Slowest relaxation of a stirred mixture of 3 species

N particles react by
2A ⇌ 2B, k = 1 forward, 4 back
A + B ⇌ A + C, k = 1 forward, 1 back
A + B ⇌ B + C, k = 1 forward, 2 back
at rates k·nn′/N, or k·n(n − 1)/N for like reactants. Bound the master equation's least nonzero decay rate Δ, over all compositions, as N → ∞.

All bounds are rounded outwards (lower ones down, upper ones up). The percentage width comes from the printed bounds.

Write dp/dt = −Hp/N. Detailed balance holds at A:B:C = 2:1:1, so H is similar to a sum of positive terms hᵢⱼ, one for each pair of particles. Two particles: H = [[2,−8], [−2,8]] on AA,BB; H = [[2,−1,−2], [−1,1,0], [−1,0,2]] on AB,AC,BC; and H = 0 on any other pair. So a pair term has norm 10.

Upper bounds. The fractions obey a′ = −2a² − ab + 8b² + 2bc, b′ = 2a² − ab + ac − 8b², c′ = 2ab − ac − 2bc. Near an equilibrium, linear observables are eigenfunctions up to an error of order 1/√N, so each nonzero eigenvalue x of the linearized dynamics is at least Δ. Among the species present, its matrix is minus the Jacobian. For absent species it is instead minus the rate matrix of one such particle in that background, which counts as lost when a reaction leaves two of them. For example, by composition A:B:C,
0:0:1 has [[1,0,0], [0,2,0], [0,0,0]], x(x − 1)(x − 2) = 0, so Δ ≤ 1.
2:1:1 has [[9,−16,−2], [−8,18,−2], [−1,−2,4]]/4, x(4x² − 31x + 34) = 0, so Δ ≤ (31 − √417)/8 ≤ 1.323.

Lower bounds. H² sums products of pair terms that coincide (≥ 0), share one particle (T) or are disjoint (R ≥ 0). If T + tR ≥ κH for n particles and some fixed t, averaging over the n-subsets of N particles gives T + tR(n − 3)/(N − 3) ≥ κH(N − 2)/(n − 2). For large N the left side is at most H², so Δ ≥ κ/(n − 2). For n = 3, κ is the least generalized eigenvalue away from the zero mode. On the class of connected states on which H acts:
AAA,AAB,AAC,ABB,ABC,ACC,BBB,BBC,BCC: H = [[6,0,0,−8,0,0,0,0,0], [0,6,−2,0,−2,0,−24,0,0], [0,−2,4,0,0,0,0,−8,0], [−6,0,0,12,−1,0,0,−4,0], [0,−2,0,−2,5,−2,0,0,−4], [0,0,0,0,−1,2,0,0,0], [0,−2,0,0,0,0,24,0,0], [0,0,−2,−2,0,0,0,12,0], [0,0,0,0,−1,0,0,0,4]], T = [[24,0,0,−64,8,0,0,32,0], [0,58,−14,4,−14,4,−480,16,8], [0,−14,12,16,2,0,48,−48,0], [−48,2,8,108,−14,2,0,−80,4], [12,−14,2,−28,22,−8,48,4,−20], [0,2,0,2,−4,2,0,0,0], [0,−40,4,0,4,0,384,0,0], [12,4,−12,−40,1,0,0,76,0], [0,2,0,2,−5,0,0,0,8]], 7κ⁸ − 229κ⁷ + 2211κ⁶ − 4104κ⁵ − 33031κ⁴ + 140297κ³ − 113785κ² − 147440κ + 180112 = 0, κ = −4.089
That proves nothing.

Lower bounds on Δ as n grows. Knabe's version uses only the n-particle gap ε and the pair term's norm, and the other columns are κ/(n − 2):
n | largest matrix | gap ε of H ≥ | Knabe (ε − 10)/(n − 2) | t = 0 | t = 1 | t = 100 | seconds
3 | 9 | 1.389 | none | fails (≈ −4.1) | fails (≈ −4.1) | fails (≈ −4.1) | 0.01
4 | 14 | 2.376 | none | fails (≈ −1.8) | fails (≈ −0.75) | 0.215 | 0.01
5 | 20 | 3.24 | none | fails (≈ −0.69) | 0.0439 | 0.832 | 0.01
7 | 35 | 5.133 | none | 0.00300 | 0.429 | 0.979 | 0.02
10 | 65 | 8.278 | none | 0.173 | 0.714 | 0.9964 | 0.03
15 | 135 | 13.4 | 17/65 | 0.281 | 0.859 | 0.9980 | 0.08
25 | 350 | 23.44 | 0.584 | 0.353 | 0.927 | 0.9989 | 0.6

So 0.9989 ≤ Δ ≤ 1, a width of 0.11% of the upper bound. A worst state (uncertified) at n = 25, t = 100 has mean composition 4:≈0:96%, against 0:0:100% for the best equilibrium above.